A one-dimensional cluster A₂BC with contact forces

The real line holds two bosons A of mass 1, one particle B of mass 2 and a fixed centre C. H = Σpᵢ²/2mᵢ + Σgᵢⱼδ(xᵢ − xⱼ) over six pairs (ħ = 1), where g(AA) = −1, g(AB) = −1, g(AC) = −2 and g(BC) = −1. Is A₂BC stable, and where is the bottom E of its spectrum?

Decimal bounds, including those on the margin of stability, are rounded outwards (lower ones down, upper ones up). Percentages come from the printed bounds.

A pair of reduced mass μ has the cusp exp(−κ|x|), with κ = −μg: κ(AA) = 1 × 1/2 = 1/2, κ(AB) = 1 × 2/3 = 2/3, κ(AC) = 2 × 1 = 2 and κ(BC) = 1 × 2 = 2. So A₂ is bound at −½ × 1/2 × 1 = −1/4, AB is bound at −½ × 2/3 × 1 = −1/3, AC is bound at −½ × 2 × 2 = −2 and BC is bound at −½ × 2 × 1 = −1.

Share each particle's kinetic energy equally among its attractive pairs (three for A, three for B), which then have reduced masses μ(AA) = 3/2, μ(AB) = 2, μ(AC) = 3 and μ(BC) = 6. That gives E ≥ −Σμg²/2 = −71/4 = −17.7500.

Barta: E is at least the least Hψ/ψ of any positive ψ. The product ψ of the six cusps cancels every δ, and decays in each gap at the rate a = Σκ of the pairs spanning it. With vᵢ = −∂ᵢ ln ψ/mᵢ, the six orderings up to reflection have
ordering | a | v | Hψ/ψ = −Σ½mv² | probability, rounded to sum to 1
AABC | 19/6, 16/3, 6 | −19/6, −13/6, −1/3, 0 | −361/72 − 169/72 − 1/9 = −269/36 | 0.1159
AACB | 19/6, 16/3, 10/3 | −19/6, −13/6, 0, 5/3 | −361/72 − 169/72 − 25/9 = −365/36 | 0.2086
ABAC | 19/6, 31/6, 6 | −19/6, −1, −5/6, 0 | −361/72 − 1 − 25/72 = −229/36 | 0.1197
ABCA | 19/6, 31/6, 19/6 | −19/6, −1, 0, 19/6 | −361/72 − 1 − 361/72 = −397/36 | 0.2267
ACAB | 19/6, 31/6, 10/3 | −19/6, 0, 11/6, 5/3 | −361/72 − 121/72 − 25/9 = −341/36 | 0.2154
BAAC | 10/3, 31/6, 6 | −5/3, −11/6, −5/6, 0 | −25/9 − 121/72 − 25/72 = −173/36 | 0.1137
The least value, in ABCA, proves E ≥ −397/36 ≥ −11.0278. The probabilities go as 1/Πa, and averaging with their unrounded values gives E ≤ −8.8294.

The v need not be a gradient. Squaring ∂ᵢ + mᵢvᵢ proves E ≥ −max Σ½mv² whenever the separation speeds of two neighbours, before and after their exchange, add up to at least −2g: 2 for AA, 2 for AB, 4 for AC and 2 for BC. The centre C keeps v = 0. The optimum rounds to this, with v reversed and negated in mirror images.
ordering | v | Σ½mv²
AABC | −3.42, −2.42, −0.53, 0 | 9.0573
AACB | −3.08, −2.08, 0, 1.47 | 9.0673
ABAC | −3.46, −1.46, −1.35, 0 | 9.02865
ABCA | −3.02, −1, 0, 2.65 | 9.07145
ACAB | −2.67, 0, 1.92, 1.9 | 9.01765
BAAC | −2.33, −2.33, −1.33, 0 | 9.0278
In ABCA, for instance, AB has 2.02 − 0.02 = 2 with BACA, BC has 1 + 1 = 2 with ACBA and CA has 2.65 + 1.35 = 4 with ABAC. Hence E ≥ −9.07145.

For an upper bound, let the rate in a gap depend freely on the two groups that it separates: a = 3 for A–ABC, 3.5 for B–A₂C, 6.7 for C–A₂B, 5.2 for A₂–BC and 5.4 for AB–AC.
ordering | probability | v | Σ½mv² | contacts Σga
AABC | 0.1150 | −3, −2.2, −0.75, 0 | 7.483 | −3 − 5.2 − 6.7 = −14.9
AACB | 0.2201 | −3, −2.2, 0, 1.75 | 9.983 | −3 − 10.4 − 3.5 = −16.9
ABAC | 0.1107 | −3, −1.2, −1.3, 0 | 6.785 | −3 − 5.4 − 13.4 = −21.8
ABCA | 0.2473 | −3, −1.2, 0, 3 | 10.44 | −3 − 5.4 − 6 = −14.4
ACAB | 0.2120 | −3, 0, 1.9, 1.75 | 9.368 | −6 − 10.8 − 3.5 = −20.3
BAAC | 0.0949 | −1.75, −1.9, −1.3, 0 | 5.713 | −3.5 − 5.4 − 13.4 = −22.3
The unrounded entries give E ≤ −8.9090, and sums of 3, 8 and 24 such functions, with identical particles told apart and then symmetrized, give −8.9252, −8.9576 and −8.9690 (1.3 s).

Against E ≤ −8.9690, relative gaps are 98% for shared kinetic energy, 23% for Barta and 0.91% for the unrounded v, whose bound is −9.0503 (20 ms). Uncertified, the optimum's multipliers (and the trial state) give probability 0.275 (0.256) to ABCA, 0.242 (0.230) to AACB and 0.217 (0.218) to ACAB, the trial state's three likeliest orderings, while ⟨δ⟩ is 1.58 (1.55) for AA, 1.75 (1.71) for AB, 2.55 (2.53) for AC and 2.80 (2.83) for BC.

The same bound on the fragments gives thresholds of at least −5.1883 for B + A₂C, at least −4.2741 for A + ABC, −7/3 for AB + AC, −5/4 for A₂ + BC and at least −1.2223 for C + A₂B. So A₂BC is stable, by at least 3.7807, or about 42% of |E|.